9 repelling beads joined by 14 springs

Classical beads a to i move in three dimensions. Each of the springs ab, af, ah, ai, bc, be, cd, ch, de, dg, ef, ei, fg, gh has the energy r²/2, and each of the 36 pairs of beads adds 1/r², r being their distance. Springs can cross. Enclose the lowest energy E₀.

Bounds are rounded outwards (lower ones down, upper ones up), the best c down, and energies in other dimensions up. Gaps come from the printed bounds.

For any w > 0, 1/r² ≥ m(w) − wr²/2 with m = √(2w), and equality at w = 2/r⁴. Giving each pair a weight w leaves Σ m(w) plus a quadratic form in the positions, with the matrix Ω = L − L(w), where L is the springs' graph Laplacian and L(w) that of the weights. So Ω ⪰ 0 proves E₀ ≥ Σ m(w).

Equal weights. The degrees are 4, 3, 3, 3, 4, 3, 3, 3, 2, and det(λ − L) = λ(λ − 2)(λ − 4)(λ² − 7λ + 11)(λ⁴ − 15λ³ + 77λ² − 158λ + 108). Its lowest nonzero root, 1.421, must cover the eigenvalue 9w of L(w), so w = 0.1578 (rounded down) and E₀ ≥ 20.22.

Paths. There are 14, 16, 6 pairs at graph distances D = 1, 2, 3. Try w = c/D⁴. By Cauchy–Schwarz a pair's r² is at most D times the sum of r² along a shortest path, so it loads each spring there by c/D³, shared equally among such paths. The loads, divided by c, are
ah de: 1 + 3/8 + (65/42)/27 = 1.4323
ai ei: 1 + (7/3)/8 + (9/7)/27 = 1.3393
ab af be ef: 1 + (7/3)/8 + (33/28)/27 = 1.3353
bc fg: 1 + 2/8 + (61/42)/27 = 1.3038
cd ch dg gh: 1 + 2/8 + (33/28)/27 = 1.2937
Loads up to 1 keep Ω ⪰ 0, so c ≈ 0.6982. The unrounded c gives m ≈ 1.1817, 0.2954, 0.1313 and E₀ ≥ 22.05. Testing Ω directly allows c = 0.814, for 23.81.

Free weights. E is convex in the Gram matrix of the beads, so its minimum in 8 dimensions is easy to find, and its unrounded distances give the best w, here rounded down.
pairs | D | r | w | m
ab af be ef | 1 | 1.357 | 0.59 | 1.0863
ah de | 1 | 1.431 | 0.476 | 0.9757
ai ei | 1 | 1.360 | 0.585 | 1.0817
bc fg | 1 | 1.313 | 0.673 | 1.1602
cd ch dg gh | 1 | 1.343 | 0.615 | 1.1091
ac ag ce eg | 2 | 2.002 | 0.124 | 0.4980
ae | 2 | 1.550 | 0.346 | 0.8319
bd bh df fh | 2 | 1.830 | 0.178 | 0.5967
bf | 2 | 2.155 | 0.0926 | 0.4303
bi fi | 2 | 1.765 | 0.206 | 0.6419
cg | 2 | 1.887 | 0.157 | 0.5604
dh | 2 | 1.882 | 0.159 | 0.5639
di hi | 2 | 2.707 | 0.0372 | 0.2728
ad eh | 3 | 2.228 | 0.0811 | 0.4027
bg cf | 3 | 2.406 | 0.0596 | 0.3453
ci gi | 3 | 2.863 | 0.0297 | 0.2437
Ω has the diagonal 1.084, 0.433, 0.603, 0.661, 1.084, 0.433, 0.603, 0.661, 0.284, and exact elimination finds only the positive pivots 1.08, 0.278, 0.306, 0.387, 0.02, 0.04, 0.006, 0.002. So E₀ ≥ 25.794. Weights of 14 digits (<0.01 s) give 25.812302, and with the best of 150 descents in 3D,
25.812302 ≤ E₀ ≤ 25.812303.

Relative to the upper bound, the gap is 22% with equal weights, 15% with paths, 7.8% with the best c and under 0.0001% with free weights. The relaxed optimum spans 3 dimensions (numerically), with Σx² = 7.17, 4.10, 2.97 along its principal axes. The best energies found in 1D (45.7938) and in 2D (28.8085) obey the same bound.